Bounds on the magnetization curve of the spin-1 Heisenberg antiferromagnet on the triangular kagome lattice, J = (1, 1/3)

Spins 1 sit on the infinite triangular kagome lattice (a kagome lattice with a small triangle set into each triangle). Its 2D cell has nine sites (A1 to A3, B1 to B6), and B5(0,−1) is B5 shifted by (0,−1) cells. Each cell's 18 bonds form two symmetry classes:
class 1, J₁ = 1: A1–B1, A1–B3, A1–B5(0,−1), A1–B6(0,−1), A2–B1, A2–B2, A2–B4, A2–B5, A3–B2, A3–B3, A3–B4(−1,0), A3–B6(−1,0) (making a connected net)
class 2, J₂ = 1/3: B1–B2, B1–B3, B2–B3, B4–B5, B4–B6, B5–B6 (making triangles)
H = Σ J Sᵢ·Sⱼ − h Σ Sᶻᵢ counts each bond once, with ħ = 1. Bound the ground-state energy per site e at every h ≥ 0, and the field h* at which all spins become polarized.

Decimal bounds and ranges are rounded outwards (lower ends down, upper ends up). Gaps and the trial energy's size come from the rounded bounds.

Let c₁, c₂ be the mean of ⟨S·S⟩ over each class, and m that of ⟨Sᶻ⟩, which by site letter is m = (1/3)m(A) + (2/3)m(B). Then e = (4/3)c₁ + (2/9)c₂ − hm. A piece with total spin T has Tᶻ ≤ T, so any rising line under its levels, plotted against T, is an operator inequality in Tᶻ. Averaged over the piece's symmetry copies, it holds for these means in any state. S₁, S₂, … are a piece's spins as listed, and a sum of spins shares its letter with its quantum number.

The bond A1–B1 has levels −2, −1, 1 at T = 0, 1, 2, so c₁ ≥ max[−2, m(A) + m(B) − 2, 2m(A) + 2m(B) − 3].
The bond B1–B2 likewise gives c₂ ≥ max[−2, 2m(B) − 2, 4m(B) − 3].
(a) On the triangle {A2, B1, B2}, T = S₁+S₂+S₃ gives S₁·S₂ + S₁·S₃ + S₂·S₃ = (1/2)T(T+1) − 3. Its lowest level for each T is −3, −2, 0, 3 at T = 0, 1, 2, 3, and Tᶻ averages to m(A) + 2m(B). So
  2c₁ + c₂ ≥ max[−3, m(A) + 2m(B) − 3, 2m(A) + 4m(B) − 4, 3m(A) + 6m(B) − 6].
(b) On the four-arm star {A1, B1, B3, B5(0,−1), B6(0,−1)}, K = S₂+S₃+S₄+S₅ and T = S₁+K give S₁·K = (1/2)T(T+1) − (1/2)K(K+1) − 1. Its lowest level for each T is −2, −3, −4, −5, −1, 4 at T = 0, 1, 2, 3, 4, 5, and Tᶻ averages to m(A) + 4m(B). So
  4c₁ ≥ max[−5, 4m(A) + 16m(B) − 17, 5m(A) + 20m(B) − 21].
(c) On the bow tie {A1, B1, B3, B5(0,−1), B6(0,−1)}, K = S₂+S₃, L = S₄+S₅, M = K+L and T = S₁+M give 2S₁·M + S₄·S₅ + S₂·S₃ = T(T+1) − M(M+1) + (1/2)L(L+1) + (1/2)K(K+1) − 6. Its lowest level for each T is −7, −8, −8, −8, 0, 10 at T = 0, 1, 2, 3, 4, 5, and Tᶻ averages to m(A) + 4m(B). So
  8c₁ + 2c₂ ≥ max[−8, 8m(A) + 32m(B) − 32, 10m(A) + 40m(B) − 40].

Minimizing e under these, with c₁ ≤ 1, c₂ ≤ 1, |m(A)| ≤ 1 and |m(B)| ≤ 1, gives a broken line:
h | optimal c₁, c₂ | optimal m(A), m(B) | e ≥
0 to 4 | −5/4, 1 | 1/4, 1/2 | −13/9 − (5/12)h
4 to 6 | −1/2, 1 | 1/2, 3/4 | −4/9 − (2/3)h
above 6 | 1, 1 | 1, 1 | 14/9 − h
As e is concave in h, and its slope is at least −1, only the corners need proof, each by a positive combination of the inequalities:
  h = 0: e = (4/9)c₁ + (2/9)(4c₁ + c₂) ≥ −5/9 − 8/9 = −13/9
  h = 4: e = (4/9)(−c₂) + (2/3)(2c₁ + c₂ − 2m(A) − 4m(B)) ≥ −4/9 − 8/3 = −28/9
  h = 6: e = (4/9)(−c₂) + (2/3)(2c₁ + c₂ − 3m(A) − 6m(B)) ≥ −4/9 − 4 = −40/9

Trial states give upper bounds. In the cone state the spins have azimuth 0° at A1, 0° at A2, 0° at A3, 180° at B1, 180° at B2, 180° at B3, 180° at B4, 180° at B5, 180° at B6 in every cell, and one polar angle θ. So e ≤ −(10/9) sin²θ + (14/9) cos²θ − h cos θ, which is least at cos θ = (3/16)h, up to 1.
State 1 has A1, A2 and A3 down and the rest up: c₁ = −1, c₂ = 1 and m = 1/3, so e ≤ −10/9 − (1/3)h.
State 2 has all spins up: c₁ = 1, c₂ = 1 and m = 1, so e ≤ 14/9 − h.

The pieces are added one at a time below. Gaps are relative to 1.111, the size of the trial energy at h = 0. The last column is what the inequalities allow once e is at most the trial energy, before that is rounded.
h | e ≥ from bonds | with (a) | with (b) | with (c) | e ≤ | gap | m over its saturated value
0 | −3.112 | −2.445 | −1.778 | −1.445 | −1.111 (state 1) | 30% | ≤ 0.50
1 | −3.112 | −2.445 | −1.889 | −1.862 | −1.444 (state 1) | 38% | ≤ 0.56
2 | −3.223 | −2.445 | −2.278 | −2.278 | −1.777 (state 1) | 45% | 0.16 to 0.67
3 | −3.445 | −2.778 | −2.695 | −2.695 | −2.111 (state 1) | 53% | 0.22 to 0.78
4 | −3.778 | −3.112 | −3.112 | −3.112 | −2.611 (cone) | 45% | 0.29 to 0.92
5 | −4.445 | −3.778 | −3.778 | −3.778 | −3.454 (cone) | 29% | 0.40 to 0.99

Above h = 6 the lower bound equals the polarized state's energy, so h* ≤ 6. The cone is lower than that state up to h = 16/3. Small tilts εu, with u = 2, 2, 2, −1, −1, −1, −1, −1, −1 on A1, A2, A3, B1, B2, B3, B4, B5, B6, do better. As Σ(uᵢ − uⱼ)² is 108 and 0 by class, they change a cell's energy by ε²/2 times hΣSᵢuᵢ² − ΣJSᵢSⱼ(uᵢ − uⱼ)² = 18h − 108, which is negative for h < 6. So h* = 6 exactly.